Planar squeezing of a spin 5: bounds from sums of squares

How closely can a spin have both S_x = 3 and S_y = 0? The mean of (S_x − 3)² + 0.25 S_y² is that of H + 9. On the 11 states of S = 5, with [S_x, S_y] = iS_z,
H = S_x² + 0.25 S_y² − 6 S_x.
Bound the lowest eigenvalue E.

Bounds are rounded outwards (lower ones down, upper ones up). Gaps and percentages come from the printed numbers, unless stated otherwise.

A coherent state along the unit vector n has ⟨S_x²⟩ = 22.5 n_x² + 2.5, so ⟨H⟩ = 22.5 n_x² + 5.625 n_y² − 30 n_x + 3.125. At n = (0.67, 0, √0.5511), E ≤ −6.874. At the unrounded minimum the curvatures of ⟨H⟩/S are 2.250 and 5.000, so harmonic fluctuations would lower its −6.8750 by (√5.000 − √2.250)²/4, to −7.0104 (uncertified). With m the projection on the unrounded best n, the states m = 4 and 3 lie 3.63 and 7.33 above m = 5, and |⟨5|H|3⟩| ≈ 1.02. Mixing m ≥ 3 gives E ≤ −7.0410, m ≥ 1 gives E ≤ −7.0938 and m ≥ −3 gives E ≤ −7.0944.

Berezin–Lieb. H is an integral over coherent-state projectors, which resolve the identity, of a function found by S_x → 6 n_x and S_x² → 6·6.5 n_x² − 3. So E is at least that function's minimum on the sphere. The function is 39 n_x² + 9.75 n_y² − 36 n_x − 3.75. Completing squares, E ≥ −3.75 − 18²/39 ≥ −12.058.

Real squares. No multiple of the Casimir S_x² + S_y² + S_z² = 30 is needed. Completing each square, E ≥ 0 − 3² ≥ −9.000. Equality would need the sharp values S_x = 3 and S_y = 0, against ΔS_y ΔS_z ≥ |⟨S_x⟩|/2 = 1.5.

Complex squares are positive too, and bring in the commutators:
A = 1.0013 S_x − 2.991, A†A = 1.00260169 S_x² − 5.9897766 S_x + 8.946081,
B = 0.0013 S_z − 0.018 iS_y, B†B = 0.000324 S_y² + 0.00000169 S_z² − 0.0000234 S_x.
With 0.0013 times the Casimir,
H + 0.039 = 1.0013 S_x² + 0.2513 S_y² + 0.0013 S_z² − 6 S_x = A†A/1.0013 + B†B/0.0013 + r S_y² − 2.991²/1.0013,
where r = 0.2513 − 0.018²/0.0013 ≈ 0.0021 > 0. So E ≥ −0.039 − 2.991²/1.0013 ≥ −8.974.

Diagonalization gives E ≤ −7.106829, which is about 0.232 below the best coherent state's −6.8750. Gaps are shares of that 0.232. The ground state's unrounded moments give ⟨A†A/1.0013⟩ ≈ 0.62, ⟨B†B/0.0013⟩ ≈ 1.2 and ⟨r S_y²⟩ ≈ 0.011. The harmonic estimate is too high by 42%. The best sums of squares of polynomials of degree d in the spin give these bounds, beside the (uncertified) moments of their dual solutions. Each row has its own certificate, which isn't printed, so d = 1 can beat the rounded squares above.
d | operators | E ≥ | gap | ⟨S_x²⟩ | ⟨S_y²⟩ | ⟨S_z²⟩ | ⟨S_x⟩ | time
1 | 4 | −8.973241 | 804% | 8.92 | 0.11 | 20.97 | 2.99 | 20 ms
2 | 9 | −7.209738 | 44% | 11.00 | 4.74 | 14.25 | 3.23 | 40 ms
3 | 16 | −7.108801 | 0.85% | 10.34 | 4.74 | 14.92 | 3.10 | 0.1 s
4 | 25 | −7.106830 | 0.00043% | 9.69 | 5.08 | 15.23 | 3.01 | 0.4 s
exact | – | −7.106830 | – | 9.69 | 5.08 | 15.23 | 3.01 | –

For other spins, with the linear terms multiplied by S/5, the energy, that scale and each method's gap are below. The row S = 5 uses the figures above, and the others unrounded ones.
S | E ≤ | scale | Berezin–Lieb | real squares | d = 1 | d = 2
5/2 | −1.502 | 0.253 | 1049% | 296% | 287% | 0.014%
5 | −7.106 | 0.232 | 2134% | 816% | 804% | 44%
10 | −32.083 | 0.439 | 2102% | 892% | 886% | 5.7%
20 | −136.073 | 0.881 | 2008% | 899% | 896% | 2.1%